A donor in a parabolic wire and a transverse magnetic field

The confinement has ω_x = 2 and ω_z = 2, and B = 0.25 lies along z. In effective atomic units and without spin, H = ½(p + A)² + 2x² + 2z² − 1/r, with A = (0, 0.25x, 0). Enclose E, the lowest level with even parity under (x, y) → (−x, −y) and odd parity under z → −z, in the 3D continuum.

Bounds, including intermediate ones, are rounded outwards (lower ones down, upper ones up). Gaps and percentages come from the printed numbers.

Expanded, H = H₀ − 1/r with H₀ = ½p² + (65/32)x² + 2z² + 0.25x p_y. Its normal modes have Ω⁴ − 4.0625Ω² = 0, or Ω = 0 and 2.016; Ω = 2 along z, with one quantum of 2 for the odd parity. So its spectrum in the sector starts at E₀ ≈ 4.008.

By the diamagnetic inequality in the half-space z > 0, 0.115(p + A)² − 1/r ≥ −0.125/0.23. The rest of H is at least 3.5152, so E ≥ 2.9717. Giving 0.115p² to the attraction puts its level n = 2 at −0.125/0.23. Then H₀ − 0.115p² has Ω⁴ − 3.128125Ω² = 0, or Ω = 0 and 1.7687; Ω = 1.7550 along z, with one quantum of 1.7550 for the odd parity, so it's at least 3.5168. Together, E ≥ 2.9733. From above, the trial function r e^(−λr) with nℓ, m = 2p, 0 has ⟨H⟩ = 0.5λ² − 0.5λ + (771/64)/λ², and λ = 2.4 gives E ≤ 3.7715.

To prove E ≥ ε, show that H − ε has no negative eigenvalue. For a share t of the kinetic energy, write H − ε = [t(p² + λ²)/2 − 1/r] + W. The bracket is diagonal in the Sturmians, which are Coulomb functions with the common exponent λ and ⟨1/r⟩ = 1. Its entries are tλn − 1, with n = radial nodes + ℓ + 1, so only the first few are negative. If W ≥ 0, then W ≥ WP(PWP)⁻¹PW for any projector P (Aronszajn), and with P on a few Sturmians that leaves a finite matrix. For one function φ, with w = ⟨s, Wφ⟩ on each Sturmian s, the determinant changes sign, so that one negative eigenvalue is lifted, if ⟨φ, Wφ⟩ + Σw²/(tλn − 1) < 0. Sturmians left out of a table have w = 0.

Take t = 0.18, λ = 2.5 and ε = 3.06. Then H₀ − 0.09p² has Ω⁴ − 3.33125Ω² = 0, or Ω = 0 and 1.8252; Ω = 1.8111 along z, with one quantum of 1.8111 for the odd parity, so it's at least 3.6292. That is at least ε + tλ²/2 = 3.6225, so W ≥ 0. For the single Sturmian φ with nℓ, m = 2p, 0,
  Wφ = [4.1/r − 6.185 + (65/32)x² + 2z² + 0.25x p_y]φ.
The table has each operator's element between s and φ at λ = 1. By scaling, w is their sum with the weights −6.185/2.5 = −2.474, 2.03125/2.5³ = 0.13, 2/2.5³ = 0.128 and 0.25/2.5 = 0.1, plus 4.1 for s = φ.
s (nℓ, m) | overlap | x² | z² | x p_y | w | tλn − 1 | w²/(tλn − 1)
2p, 0 | 2 | 3 | 9 | 0 | 0.6940 | −0.1 | −4.816
3p, 0 | −1 | −9/2 | −27/2 | 0 | 0.1610 | 0.35 | 0.07406
4p, 0 | 0 | 9√10/10 | 27√10/10 | 0 | 1.463 | 0.8 | 2.675
4f, 2 | 0 | 2√3 | 0 | √3/2 | 0.5369 | 0.8 | 0.3603
4f, 0 | 0 | −6√10/5 | 12√10/5 | 0 | 0.4781 | 0.8 | 0.2857
4f, −2 | 0 | 2√3 | 0 | −√3/2 | 0.3637 | 0.8 | 0.1653
5p, 0 | 0 | −3√5/10 | −9√5/10 | 0 | −0.3448 | 1.25 | 0.09511
5f, 2 | 0 | −√6/2 | 0 | 0 | −0.1592 | 1.25 | 0.02028
5f, 0 | 0 | 3√5/5 | −6√5/5 | 0 | −0.1690 | 1.25 | 0.02285
5f, −2 | 0 | −√6/2 | 0 | 0 | −0.1592 | 1.25 | 0.02028
The last column and ⟨φ, Wφ⟩ = 0.6940 add up to −0.40 < 0. That lifts the bracket's only negative entry, so E ≥ 3.06.

Now P takes all Sturmians with n ≤ N. The upper bound is Rayleigh–Ritz's in the same shells, with its own λ, and both are checked in interval arithmetic.
N | functions | λ | t | lower | upper | gap/binding | seconds, given λ
2 | 1 | 2.7 | 0.161 | 3.07 | 3.78 | 0.90 | 0.02
3 | 2 | 3.5 | 0.11 | 3.10 | 3.52 | 0.53 | 0.02
4 | 6 | 2.9 | 0.136 | 3.142 | 3.314 | 0.22 | 0.02
6 | 19 | 2.9 | 0.13 | 3.178 | 3.240 | 0.078 | 0.02
8 | 44 | 4 | 0.079 | 3.204 | 3.2258 | 0.028 | 0.03
11 | 110 | 4 | 0.078 | 3.2153 | 3.2194 | 0.0052 | 0.06
15 | 280 | 4 | 0.078 | 3.21754 | 3.21804 | 6.3e-4 | 0.2
18 | 489 | 4 | 0.078 | 3.217803 | 3.217893 | 1.1e-4 | 0.9
With E₀ ≈ 4.0077822, the binding energy obeys 0.789889 ≤ E₀ − E ≤ 0.789980, and relative gaps use its lower end. The earlier lower bounds fall short of the best upper one by 31% (diamagnetic inequality), 31% (shared kinetic energy) and 20% (one-function projection). For a host like GaN (mass 0.22, permittivity 9.5) the energy unit is 66.3 meV, so this level lies about 52.4 meV below E₀ at 31.5 T.

Keeping only the lowest angular momenta, at N = 15 and the same λ, with t searched afresh:
max ℓ | its weight in ψ at N = 18 (uncertified) | lower | upper
1 | 0.8588 | 3.127 | 3.44
3 | 0.1147 | 3.185 | 3.270
5 | 0.0209 | 3.205 | 3.233
7 | 0.0043 | 3.2138 | 3.2226
9 | 9.7e-4 | 3.2163 | 3.2194

The best Ritz function's moments (uncertified), with the first trial's in brackets, are ⟨1/r⟩ ≈ 0.959 (1.20), ⟨x²⟩ ≈ 0.230 (0.260), ⟨y²⟩ ≈ 0.904 (0.260), ⟨z²⟩ ≈ 0.692 (0.781) and ⟨L_z⟩ ≈ 0.0335 (0).

Other levels, bounded the same way:
sector | level | lower | upper | level − E ≥ | ≤
even m, even in z | 1 | 0.72344 | 0.72346 | −2.49446 | −2.49434

Varying B:
B | E₀ | binding at least | at most
0.0875 | 4.001 | 0.78791 | 0.78840
0.175 | 4.004 | 0.78868 | 0.78917
0.25 | 4.008 | 0.78988 | 0.78998
0.35 | 4.015 | 0.79171 | 0.79223